Cutting a C₁₃H₁₃ anion with one hexagon into fragments: lower bounds in the Hubbard model

The neutral parent is C₁₃H₁₃, with the SMILES [CH2]C(=C)C1=CC(=C)C=C(C=C)C1=C. Its 13 carbons, numbered in that order, have one π orbital each, and the 13 bonds are 1–2–3, 4–5–6–7, 8–9–10–11, 12–13, 2–4, 4–12, 6–8 and 9–12. The Hamiltonian is H = −t Σ hᵢⱼ + U Σ nᵢ↑nᵢ↓, where hᵢⱼ = Σσ (c†ᵢσ cⱼσ + h.c.) hops along a bond. Here t = 1 and U = 4, so energies are in units of t.

We bound E₀, the lowest energy of this finite lattice model with 14 π electrons, using interacting pieces of at most six atoms.

Bounds are rounded outwards (lower ones down, upper ones up). Gaps and percentages come from the printed numbers.

From above, the best determinant found, which breaks spin symmetry with |n↑ − n↓| up to 0.88, gives −2.817 and a matrix-product state of bond dimension 200 gives E₀ ≤ −4.361, with a hopping energy of −12.4. For a lower bound, put xᵢ = nᵢ − 1 and qᵢ = xᵢ²/2. Since Σxᵢ = 1, the on-site terms equal 4Σqᵢ + 2, and any multiple μ(Σxᵢ − 1) can be subtracted. If H is cut into pieces, E₀ is at least the sum of their lowest eigenvalues, each taken over all electron numbers N and spins S (Anderson's bound).

Start with the bonds. Each term is shared equally among those of the 13 pieces that contain it. Here μ = 1.8, which leaves a constant of 3.8. Like pieces share a row.

piece | how many | N, S | energy ≥
−h₁₂ + 4q₁ + (4/3)q₂ − 1.8x₁ − 0.6x₂ | 4 | 2, 0 | −1.160
−h₂₄ + (4/3)(q₂ + q₄) − 0.6(x₂ + x₄) | 3 | 2, 0 | −1.442
−h₄₅ + (4/3)q₄ + 2q₅ − 0.6x₄ − 0.9x₅ | 5 | 2, 0 | −1.343
−h₁₀,₁₁ + 2q₁₀ + 4q₁₁ − 0.9x₁₀ − 1.8x₁₁ | 1 | 2, 0 | −1.042

So E₀ ≥ 3.8 − 4×1.160 − 3×1.442 − 5×1.343 − 1.042 = −12.923. The pieces' ground states disagree: ⟨q₁₀⟩ is 0.111 in {10, 11} but 0.156 in {9, 10} (the symmetry-averaged trial state has 0.110). Moving a little of a term to the piece where it contributes the higher energy raises the sum.

The next table tunes the shares, then adds a free-electron piece that spans the whole graph (its minimum is −Σ|one-electron levels|), and then lets overlapping pieces trade terms Sᵢ·Sⱼ, xᵢxⱼ and longer hops that cancel in the sum. Each entry has its own tuned μ. A piece that lies inside a larger one is dropped. A linking piece is a bond that those rings miss, with its neighbours if that makes at most six.

pieces | how many | atoms in each | equal | tuned | free piece | trades | gap/hopping energy | seconds
bonds | 13 | 2 | −12.80 | −12.60 | −8.72 | −8.72 | 35% | 1.2
stars (an atom and its neighbours) | 8 | 3–4 | −6.39 | −5.51 | −5.51 | −5.48 | 9.0% | 1.4
connected triples | 18 | 3 | −7.96 | −7.27 | −6.93 | −6.78 | 20% | 2.6
hexagons with linking pieces | 5 | 4–6 | −5.78 | −5.19 | −5.19 | −5.02 | 5.3% | 9.6
connected sets of four | 27 | 4 | −7.89 | −5.48 | −5.48 | −5.35 | 8.0% | 13
bonds with all their neighbours | 8 | 5–6 | −6.39 | −5.05 | −5.05 | −4.89 | 4.3% | 20

For the bonds with all their neighbours, the three steps remove 66%, 0% and 8% of the equal shares' gap.

Here is a whole certificate on the bonds with all their neighbours, with the shares from the column “tuned” rounded. Here μ = 1.1, which leaves a constant of 3.1. Two pieces are left with no terms. A piece's slack is its mean in the trial state less its bound.

piece | copies | N, S | energy ≥ | slack
−(h₁₂ + h₂₃) − 0.9h₂₄ − 0.55h₄₅ − 0.25h₄,₁₂ + 4(q₁ + q₃) + 3.95q₂ + 2.35q₄ + q₅ + 0.2q₁₂ − 1.1(x₁ + x₂ + x₃) − 0.6x₄ − 0.35x₅ | 1 | 6, 0 | −2.215 | 0.144
−0.1h₂₄ − 0.2h₄₅ − 0.45h₄,₁₂ − 0.25h₉,₁₂ − 0.5h₁₂,₁₃ + 0.05q₂ + 1.15q₄ + 0.4q₅ + 0.2q₉ + 1.75q₁₂ + 2q₁₃ − 0.3x₄ − 0.15x₅ − 0.05x₉ − 0.5x₁₂ − 0.55x₁₃ | 1 | 7, 1/2 | −0.946 | 0.095
−0.25h₄₅ − 0.6h₅₆ − 0.5h₆₇ − 0.4h₆₈ + 0.3q₄ + 2(q₅ + q₆ + q₇) + 0.65q₈ − 0.15(x₄ + x₈) − 0.45x₅ − 0.55(x₆ + x₇) | 1 | 5, 1/2 | −1.080 | 0.117
−0.3h₄,₁₂ − 0.25h₈₉ − 0.15h₉,₁₀ − 0.45h₉,₁₂ − 0.5h₁₂,₁₃ + 0.2q₄ + 0.45q₈ + 1.15q₉ + 0.15q₁₀ + 1.75q₁₂ + 2q₁₃ − 0.05(x₄ + x₁₀) − 0.15x₈ − 0.3x₉ − 0.55(x₁₂ + x₁₃) | 1 | 7, 1/2 | −1.092 | 0.118
−0.4h₅₆ − 0.5h₆₇ − 0.6h₆₈ − 0.25h₈₉ + 0.6q₅ + 2(q₆ + q₇) + 1.85q₈ + 0.3q₉ − 0.15(x₅ + x₉) − 0.55(x₆ + x₇) − 0.5x₈ | 1 | 6, 1 | −1.108 | 0.115
−0.5h₈₉ − 0.85h₉,₁₀ − 0.3h₉,₁₂ − h₁₀,₁₁ + 1.05q₈ + 2.35q₉ + 3.85q₁₀ + 4q₁₁ + 0.3q₁₂ − 0.3x₈ − 0.6x₉ − 1.05x₁₀ − 1.1x₁₁ − 0.05x₁₂ | 1 | 6, 0 | −1.742 | 0.133

So E₀ ≥ 3.1 − 2.215 − 0.946 − 1.080 − 1.092 − 1.108 − 1.742 = −5.083. The slacks add up to 0.722, which is this certificate's gap, and 20% of that lies in the piece on {1, 2, 3, 4, 5, 12}. The best entry in the table of all the cuts gives −4.89 ≤ E₀ ≤ −4.361.